A spin-8 Bose gas with collision energies 4, 4, 5, 8, 0, 4, 4, 4, 3: bounds for all particle numbers

N bosons of spin f = 8 share one spatial mode, so each has 17 states. With n_F the number of pairs of total spin F = 0, 2, 4, 6, 8, 10, 12, 14, 16,
H = 4 n₀ + 4 n₂ + 5 n₄ + 8 n₆ + 4 n₁₀ + 4 n₁₂ + 4 n₁₄ + 3 n₁₆.
Bound the ground-state energy E_N for every N, and the energy per pair e = lim 2E_N/N².

Bounds are rounded outwards (lower ones down, upper ones up), and the certificate's constant and x_F terms down. Gaps and percentages come from the printed numbers, and pair fractions are rounded to sum to 1.

The energy per pair is linear in the fractions x_F of pairs with each F, and any condensate bounds it from above. In one Zeeman state the x_F are squared Clebsch–Gordan coefficients, and the energies are about 3 for |8⟩, 3.484 for |7⟩, 3.600 for |6⟩, 3.654 for |5⟩, 2.779 for |4⟩, 3.967 for |3⟩, 3.883 for |2⟩, 3.792 for |1⟩ and 3.780 for |0⟩. The lowest has x = (0, 0, 0, 0, 99/437, 572/3933, 286/2001, 364/2139, 2548/8091). Among all superpositions of two Zeeman states, the following have the two lowest interior minima. The state √p |5⟩ + √(1 − p) |3⟩ has at most 3.6540 p² + 3.9673 (1 − p)² + 3.9284 p(1 − p), which is at most 2.881 at p = 0.542. The state √p |8⟩ + √(1 − p) |−3⟩ has at most 3 p² + 3.9673 (1 − p)² + 5.4745 p(1 − p), which is at most 2.954 at p = 0.824. Varying all 17 amplitudes gives e ≤ 2.760, with x ≈ (0, 0.058, 0.003, 0.037, 0.304, 0.082, 0.149, 0.193, 0.174).

For k = 1, …, 16, the rank-k multipole's square, N + 2 Σ R_k(F) n_F with the 6j symbol R_k(F) = 17{8 8 F; 8 8 k}, isn't negative. So G_k = Σ R_k(F) x_F ≥ −1/(N − 1), which tends to 0. Minimizing over the x_F under such conditions bounds e from below. Start from e ≥ 0 at x₈ = 1, and each time impose the violated one that gains most. Only the closest runners-up are named, and bounds come from the unrounded minima.
1. G₁₁ = (−78660 x₀ + 38985 x₂ − 29325 x₄ + 25845 x₆ − 25074 x₈ + 19861 x₁₀ + 17561 x₁₂ + 1721 x₁₄ + 16 x₁₆)/78660 is −0.319 there. Imposing G₁₁ ≥ 0 gives e ≥ 1.565, at x₂ ≈ 0.391 and x₈ ≈ 0.609. In its place, G₅ (which was −0.14) would give 1.349, G₇ (which was −0.16) would give 1.140 and G₁ (which was −0.50) would give 1.080.
2. G₈ = (56810 x₀ − 7475 x₂ − 15755 x₄ + 20065 x₆ − 12219 x₈ + 3133 x₁₀ − 455 x₁₂ + 16393 x₁₄ + 676 x₁₆)/56810 is −0.182 there. Imposing G₈ ≥ 0 gives e ≥ 2.471, at x₂ ≈ 0.229, x₈ ≈ 0.382 and x₁₄ ≈ 0.389. In its place, G₁ (which was −0.68) would give 2.186, G₅ (which was −0.25) would give 2.171 and G₇ (which was −0.12) would give 1.910.
3. G₅ = (−65208 x₀ − 28457 x₂ + 18326 x₄ + 24409 x₆ − 8844 x₈ − 21593 x₁₀ + 14586 x₁₂ + 5577 x₁₄ + 10816 x₁₆)/65208 is −0.118 there. Imposing G₅ ≥ 0 gives e ≥ 2.626, at x₂ ≈ 0.088, x₈ ≈ 0.343, x₁₂ ≈ 0.265 and x₁₄ ≈ 0.304. In its place, G₁ (which was −0.23) would give 2.570.
4. G₃ = (−1596 x₀ − 1211 x₂ − 469 x₄ + 301 x₆ + 714 x₈ + 505 x₁₀ − 231 x₁₂ − 735 x₁₄ + 784 x₁₆)/1596 is −0.092 there. Imposing G₃ ≥ 0 gives e ≥ 2.647, at x₂ ≈ 0.109, x₈ ≈ 0.290, x₁₂ ≈ 0.146, x₁₄ ≈ 0.262 and x₁₆ ≈ 0.193. In its place, G₂ (which was −0.15) would give 2.640.
5. G₁₂ ≈ x₀ − 0.4939 x₂ + 0.3465 x₄ − 0.2138 x₆ − 0.008 x₈ + 0.343 x₁₀ + 0.0961 x₁₂ + 0.0055 x₁₄ + 4×10⁻⁵ x₁₆ is −0.041 there. Imposing G₁₂ ≥ 0 gives e ≥ 2.651, at x₂ ≈ 0.06989, x₈ ≈ 0.31184, x₁₀ ≈ 0.04329, x₁₂ ≈ 0.21577, x₁₄ ≈ 0.25784 and x₁₆ ≈ 0.10137.
6. G₂ = (2280 x₀ + 1999 x₂ + 1390 x₄ + 565 x₆ − 300 x₈ − 965 x₁₀ − 1126 x₁₂ − 415 x₁₄ + 1600 x₁₆)/2280 is −0.0804 there. Imposing G₂ ≥ 0 gives e ≥ 2.664, at x₂ ≈ 0.070, x₈ ≈ 0.289, x₁₀ ≈ 0.056, x₁₂ ≈ 0.170, x₁₄ ≈ 0.234 and x₁₆ ≈ 0.181. In its place, G₁ (which was −0.0069) would give 2.652.
All 16 now hold. As Σ x_F = 1,
4 x₀ + 4 x₂ + 5 x₄ + 8 x₆ + 4 x₁₀ + 4 x₁₂ + 4 x₁₄ + 3 x₁₆ ≥ 2.6638 + 5.115 G₁₁ + 4.015 G₈ + 1.06 G₅ + 0.7034 G₁₂ + 0.1587 G₂ + 2.6341 x₀ + 4.7182 x₄ + 1.9517 x₆,
so for every N, 2.6638 N(N − 1) − 11.0521 N ≤ 2E_N ≤ 2.760 N(N − 1). This certificate is rounded. The unrounded one, which isn't printed, proves the stronger 2.664.

Unrounded, the best condensate has, for k ≤ 8, G₁ ≈ 0, G₂ ≈ 0, G₃ ≈ 0.10, G₄ ≈ 0.0019, G₅ ≈ 0, G₆ ≈ 0.16, G₇ ≈ 0.0035, G₈ ≈ 0.00027. With its energy rounded up to 2.760, the excess of 0.0962 over 2.6638 comes from the certificate's terms (multiplier times value in the unrounded state), led by 1.9517·0.0371 for x₆ (75%), 4.7182·0.00283 for x₄ (14%), 5.115·0.000838 for G₁₁ (4%) and 0.7034·0.00559 for G₁₂ (4%). The other 3% is rounding and smaller terms.

Any q of the bosons have at least the q-particle ground energy, so that energy per pair also bounds e. It can be taken for the plain H, or after subtracting the best multiples of the G_k.
q | levels | e ≥, plain | e ≥, with G_k | gap | time
2 | 9 | 0.000 | 2.664 | 9.8% | 3 ms
3 | 41 | 0.000 | 2.664 | 9.8% | 0.2 s
4 | 177 | 1.432 | 2.664 | 9.8% | 1 s
Gaps are shares of 572/153 − 2.760, the gain over the mean pair energy. So 2.664 ≤ e ≤ 2.760, with the lower bound from the unrounded certificate. With the energy capped at that upper bound, the linear program proves that the optimal condensate has x₀ ≤ 0.015 and a spin per boson, √(72 G₁), of at most 5.30.

At finite N, the bounds on E_N are:
N | ≥ (same certificate) | ≥ (linear program at this N) | ≤ (diagonalization) | ≤ (condensate)
4 | −6.2 | 2.1 | 8.6 | 16.6
5 | −1.0 | 6.0 | 17.3 | 27.6
6 | 6.8 | 13.7 | 25.9 | 41.4
8 | 30.3 | 35.8 | 60.1 | 77.3